Two-sided bounds on the three lowest P° levels of charges −2, −1, +6 with masses 1, 4, ∞

Particles 1, 2 and 3 have charges −2, −1, +6 and masses 1, 4, ∞, and move in continuous space. With ħ = 1,
H = p₁²/2 + p₂²/8 − 12/r₁ − 6/r₂ + 2/r₁₂,
where r₁ and r₂ are measured from particle 3.
The P° sector has L = 1 and odd parity. Its continuum starts at E∞ = −72, the 1s energy of the pair (1, 3). The pair (2, 3) has the same energy. Enclose its lowest levels E₁ ≤ E₂ ≤ E₃, relative to the binding energies Bₖ = E∞ − Eₖ.

Bounds and the final ranges are rounded outwards (lower ends down, upper ends up). Gaps, shortfalls and percentages in the text come from the printed numbers, unless stated otherwise.

Dropping the repulsion. Removing the positive term 2/r₁₂ lowers every level and leaves the hydrogenic energies −72/n₁² − 72/n₂², of which those with both particles above 1s lie in the continuum. So E₁ ≥ −90.00 (1s2p), E₂ ≥ −90.00 (2p1s), E₃ ≥ −80.00 (1s3p) and E₄ ≥ −80.00 (3p1s). Particle 1's orbital is named first. The radial functions begin 1s ∝ exp(−12r₁), 2p ∝ r₁ exp(−6r₁), 3p ∝ r₁(1 − 2r₁) exp(−4r₁), 2p ∝ r₂ exp(−12r₂), 1s ∝ exp(−24r₂) and 3p ∝ r₂(1 − 4r₂) exp(−8r₂).

Bazley's projection. Part of the repulsion can be put back: summed over the lowest j of these states, Cauchy–Schwarz gives 1/r₁₂ ≥ Σ |m⟩(D⁻¹)ₘₙ⟨n| with Dₘₙ = ⟨m|r₁₂|n⟩. For 1s2p, 2p1s, 1s3p and 3p1s,
D ≈ [0.246, −0.00735, −0.0655, −0.00339; −0.00735, 0.422, −0.00312, −0.146; −0.0655, −0.00312, 0.538, −0.00145; −0.00339, −0.146, −0.00145, 1.04],
2D⁻¹ ≈ [8.41, 0.172, 1.02, 0.0530; 0.172, 4.99, 0.0518, 0.700; 1.02, 0.0518, 3.84, 0.0160; 0.0530, 0.700, 0.0160, 2.02],
whose diagonal keeps 80%, 83%, 78% and 76% of their mean repulsions 10.5, 5.98, 4.92 and 2.66. Adding such a matrix, unrounded, to the j energies and diagonalizing gives the bounds below, for some of the j tried. States left out keep their energies, and are named in brackets where they set a bound.
j | up to | E₁ ≥ | E₂ ≥ | E₃ ≥ | E₄ ≥
1 | 1s2p | −90.00 (2p1s) | −81.88 | −80.00 (1s3p) | −80.00 (3p1s)
2 | 2p1s | −85.27 | −81.87 | −80.00 (1s3p) | −80.00 (3p1s)
3 | 1s3p | −85.27 | −81.78 | −80.00 (3p1s) | −76.50 (1s4p)
4 | 3p1s | −85.10 | −81.78 | −77.92 | −76.50 (1s4p)
5 | 1s4p | −85.10 | −81.75 | −77.92 | −76.50 (4p1s)
6 | 4p1s | −85.05 | −81.75 | −77.84 | −76.04
18 | 10p1s | −84.99 | −81.73 | −77.79 | −76.03

Temple and Lehmann. Take the bound on E₄ as ρ = −76.03. No level lies between E₃ and ρ, so (H − E₃)(H + 76.03) ≥ 0. Any ψ with ⟨H⟩ < −76.03 and variance σ² then gives E₃ ≥ ⟨H⟩ − σ²/(−76.03 − ⟨H⟩). Temple's bound uses the third Rayleigh–Ritz function, and Lehmann's the function that maximizes the right-hand side, among
ψ = [w₂P(Ω) + w₁P(Ω − 2)] exp(−12r₁ − 6.8r₂) + [w₁P(Ω − 1) + w₂P(Ω − 2)] exp(−4.2r₁ − 24r₂) + [w₂P(Ω − 2) + w₁P(Ω − 3)] exp(−14r₁ − 14r₂),
where wⱼ = xⱼ + iyⱼ, and each P(n) is any polynomial of degree n in r₁, r₂, r₁₂ (absent for n < 0). For φ = w₂ exp(−12r₁ − 6.8r₂), with θᵢ the angle at particle i,
Hφ/φ ≈ −77.78 − 2.6/r₂ + 2/r₁₂,
[H, r₁₂]φ/φ ≈ −1.5/r₁₂ + 12 cos θ₁ + 1.7 cos θ₂ + 0.25w₁/(w₂r₁₂),
so a factor 1 + 1.6r₁₂ cancels φ's pole at r₁₂ = 0. The table gives the Ritz upper bound, that function's variance, the two lower bounds, and the gap from Lehmann to Ritz.
Ω | terms | Ritz | σ² | Temple | Lehmann | gap/B₃ | seconds
1 | 5 | −75.4 | 12.8 | – | – | – | 0.02
2 | 17 | −76.87 | 11.4 | −91 | −81.3 | 0.80 | 0.04
3 | 43 | −77.52 | 1.57 | −78.6 | −77.79 | 0.049 | 0.1
4 | 89 | −77.560 | 0.173 | −77.68 | −77.586 | 0.0047 | 0.4
5 | 161 | −77.56266 | 0.00872 | −77.5684 | −77.5651 | 4.4e-4 | 1
6 | 265 | −77.56271 | 0.00118 | −77.56348 | −77.56311 | 7.2e-5 | 4
Up to Ω = 1 the Ritz value exceeds −76.03, so no lower bound is given. Interval arithmetic certifies −77.56311 ≤ E₃ ≤ −77.56271, and the upper bound gives the scale B₃ ≈ 5.563.

A certificate of 10 terms:
ψ = (r₂) w₂ exp(−12r₁ − 6.8r₂) + (−0.035) w₁ exp(−12r₁ − 6.8r₂) + (4.8 − 3.1r₁ + 1.6r₁₂ − 9.4r₁² − 2.1r₁r₁₂) w₁ exp(−4.2r₁ − 24r₂) + (−1.4 − 3.2r₁) w₂ exp(−14r₁ − 14r₂) + (0.32) w₁ exp(−14r₁ − 14r₂)
has ⟨H⟩ ≈ −77.502 and σ² ≈ 0.579. Subtracting 0.579/1.472 gives E₃ ≥ −77.90, which is 0.061 B₃ short of the upper bound. Refitting without each term in turn, with unrounded coefficients, multiplies the shortfall by 1.1, 1.0, 9.3, 1.4, 1.6, 5.3, 1.4, 1.4, 1.3, 1.2. With so few terms the bound is still weaker than Bazley's −77.79.

Where the slack in E₃ is. By quadrature, each range of the larger distance holds these shares of the Ritz function's probability and variance:
max(r₁, r₂) | probability at Ω = 4 | σ² at Ω = 2 | σ² at Ω = 4
below 0.04 | < 0.1% | 0.8% | 0.8%
0.04 to 0.2 | 1.7% | 52.8% | 55.8%
0.2 to 1 | 23.8% | 35.0% | 35.6%
1 to 3 | 74.5% | 11.4% | 7.7%
above 3 | < 0.1% | < 0.1% | 0.1%

Level 2. The lower bound on E₃, rounded down, now serves as ρ = −77.57, with
ψ = [w₂P(Ω) + w₁P(Ω − 2)] exp(−12r₁ − 9r₂) + [w₁P(Ω − 1) + w₂P(Ω − 2)] exp(−5.6r₁ − 24r₂) + [w₂P(Ω − 2) + w₁P(Ω − 3)] exp(−14r₁ − 14r₂). Its first term has Hφ/φ ≈ −82.125 − 1.5/r₂ + 2/r₁₂.
Ω | terms | Ritz | σ² | Temple | Lehmann | gap/B₂ | seconds
1 | 5 | −80.6 | 12.0 | −84.6 | −84.1 | 0.40 | 0.01
2 | 17 | −80.67 | 3.13 | −81.7 | −81.38 | 0.082 | 0.04
3 | 43 | −80.679 | 0.677 | −80.90 | −80.82 | 0.016 | 0.1
4 | 89 | −80.6807 | 0.0895 | −80.710 | −80.697 | 0.0019 | 0.4
5 | 161 | −80.68079 | 0.0122 | −80.6848 | −80.6829 | 2.4e-4 | 1
6 | 265 | −80.68080 | 0.00223 | −80.68152 | −80.68116 | 4.1e-5 | 4
So −80.68116 ≤ E₂ ≤ −80.68080, and the upper bound gives the scale B₂ ≈ 8.681.

A certificate of 9 terms:
ψ = (1 − 2.2r₁r₂ + 3.5r₁r₁₂ − 0.87r₁₂² + 4.3r₂³ + 1.5r₂r₁₂² − 2.1r₁r₁₂²) w₂ exp(−12r₁ − 9r₂) + (0.04) w₂ exp(−5.6r₁ − 24r₂) + (1.6r₁₂) w₂ exp(−14r₁ − 14r₂)
has ⟨H⟩ ≈ −80.555 and σ² ≈ 2.58. Subtracting 2.58/2.985 gives E₂ ≥ −81.42, which is 0.085 B₂ short of the upper bound. Refitted without each term in turn, the shortfall grows by factors of 170, 2.3, 3.0, 1.3, 1.2, 1.2, 1.5, 1.1, 3.8.

Lehmann's bound on E₂ at Ω = 4, with other proved values of ρ, each rounded down, and its shortfall from the upper bound −80.68080:
level that ρ bounds, and how | ρ | E₂ ≥ | shortfall/B₂
E₃, no repulsion | −80 | −80.755 | 0.0085
E₃, Bazley, j = 18 | −77.79 | −80.699 | 0.0021
E₃, as above | −77.57 | −80.697 | 0.0019
Lehmann's method can also skip a level. Bazley gives E₄ ≥ −76.03, and if (H − E)(H + 76.03) is negative on a two-dimensional space, then two levels lie in between, so E₂ > E. At Ω = 4 that gives E₂ ≥ −80.692, and cuts the shortfall from 0.0019 to 0.0013 B₂.
Taking E∞ for ρ, as if no level lay between, would return −74.5, which exceeds the upper bound and is false.

Level 1. The lower bound on E₂, rounded down, now serves as ρ = −80.69, with
ψ = [w₂P(Ω) + w₁P(Ω − 2)] exp(−12r₁ − 10r₂) + [w₁P(Ω − 1) + w₂P(Ω − 2)] exp(−6.5r₁ − 24r₂) + [w₂P(Ω − 2) + w₁P(Ω − 3)] exp(−18r₁ − 18r₂). Its first term has Hφ/φ ≈ −84.5 − 1/r₂ + 2/r₁₂.
Ω | terms | Ritz | σ² | Temple | Lehmann | gap/B₁ | seconds
0 | 1 | −80 | 34.6 | – | – | – | 0.01
1 | 5 | −83.4 | 30.6 | −95 | −92.7 | 0.74 | 0.01
2 | 17 | −84.484 | 3.172 | −85.33 | −84.84 | 0.028 | 0.05
3 | 43 | −84.542 | 0.343 | −84.632 | −84.566 | 0.0019 | 0.2
4 | 89 | −84.5447 | 0.0276 | −84.5519 | −84.5479 | 2.6e-4 | 0.4
5 | 161 | −84.54478 | 0.00487 | −84.5461 | −84.54545 | 5.3e-5 | 1
6 | 265 | −84.544789 | 9.00e-4 | −84.54503 | −84.54492 | 1.0e-5 | 4
Up to Ω = 0 the Ritz value exceeds −80.69, so no lower bound is given. So −84.54492 ≤ E₁ ≤ −84.544789, and the upper bound gives the scale B₁ ≈ 12.54.

A certificate of 8 terms:
ψ = (1 − 2.2r₂) w₂ exp(−12r₁ − 10r₂) + (−4.6 − 2.5r₁ − 3.3r₁₂ − 10r₁² − 0.12r₂r₁₂ + 2.4r₁₂²) w₁ exp(−6.5r₁ − 24r₂)
has ⟨H⟩ ≈ −84.5346 and σ² ≈ 0.310. Subtracting 0.310/3.8446 gives E₁ ≥ −84.616, which is 0.0057 B₁ short of the upper bound. Refitted without each term in turn, the shortfall grows by factors of 2.3, 1.5, 160, 2.1, 4.7, 6.0, 1.0, 2.0.

What mattered for E₁. With the space at Ω = 4 restricted in one way at a time, the unrounded bounds lie this far from the unrounded Ritz value at Ω = 6, in units of B₁:
restriction | terms | Ritz above | Lehmann below
full space | 89 | 4.5e-6 | 2.5e-4
without exp(−6.5r₁ − 24r₂) | 59 | 0.31 | 4.2
without exp(−18r₁ − 18r₂) | 75 | 9.5e-6 | 3.6e-4
no r₁₂ in P | 46 | 4.1e-4 | 0.020
even powers of r₁₂ in P | 59 | 1.3e-4 | 0.011
P linear in r₁₂ | 72 | 8.4e-6 | 7.4e-4
P quadratic in r₁₂ | 84 | 4.5e-6 | 2.6e-4
only the factor w₂ | 55 | 0.31 | – (Ritz above ρ)
exact cusps for each factor and exponential | 51 | 1.4e-4 | 0.0078

Bazley's slack. At j = 18, with an eigenvector of about 0.991 2p1s − 0.12 3p1s − 0.052 1s2p − 0.033 4p1s + …, the bound E₁ ≥ −84.99 falls short of the best upper bound by 0.036 B₁. By the unrounded bounds, adding the single state 2s2p recovers 1.2% of the shortfall, 2p2s 0.22%, 2s3p 0.14%, 2p3s 0.015%, 2p3d 0.0025% and 3s2p 0.029%. These gains needn't add, and these states together recover 1.7%.

What follows. Far out, particle 2 feels −4/r and has reduced mass 4, so B = 32/ν² defines an effective quantum number ν. Particle 1 doesn't stay in its 1s orbital, of mean radius 0.125, in E₁ (⟨r₁⟩ ≈ 0.496) and E₃ (⟨r₁⟩ ≈ 1.24), so ν isn't given there. The last 3 columns show how far each lower bound falls short of the best upper one, divided by that level's scale.
k | Bₖ | ν | no repulsion | Bazley | Lehmann
1 | 12.544789 to 12.544920 | – | 0.44 | 0.036 | 1.0e-5
2 | 8.68080 to 8.68116 | 1.919 to 1.920 | 1.1 | 0.12 | 4.1e-5
3 | 5.56271 to 5.56311 | – | 0.44 | 0.041 | 7.2e-5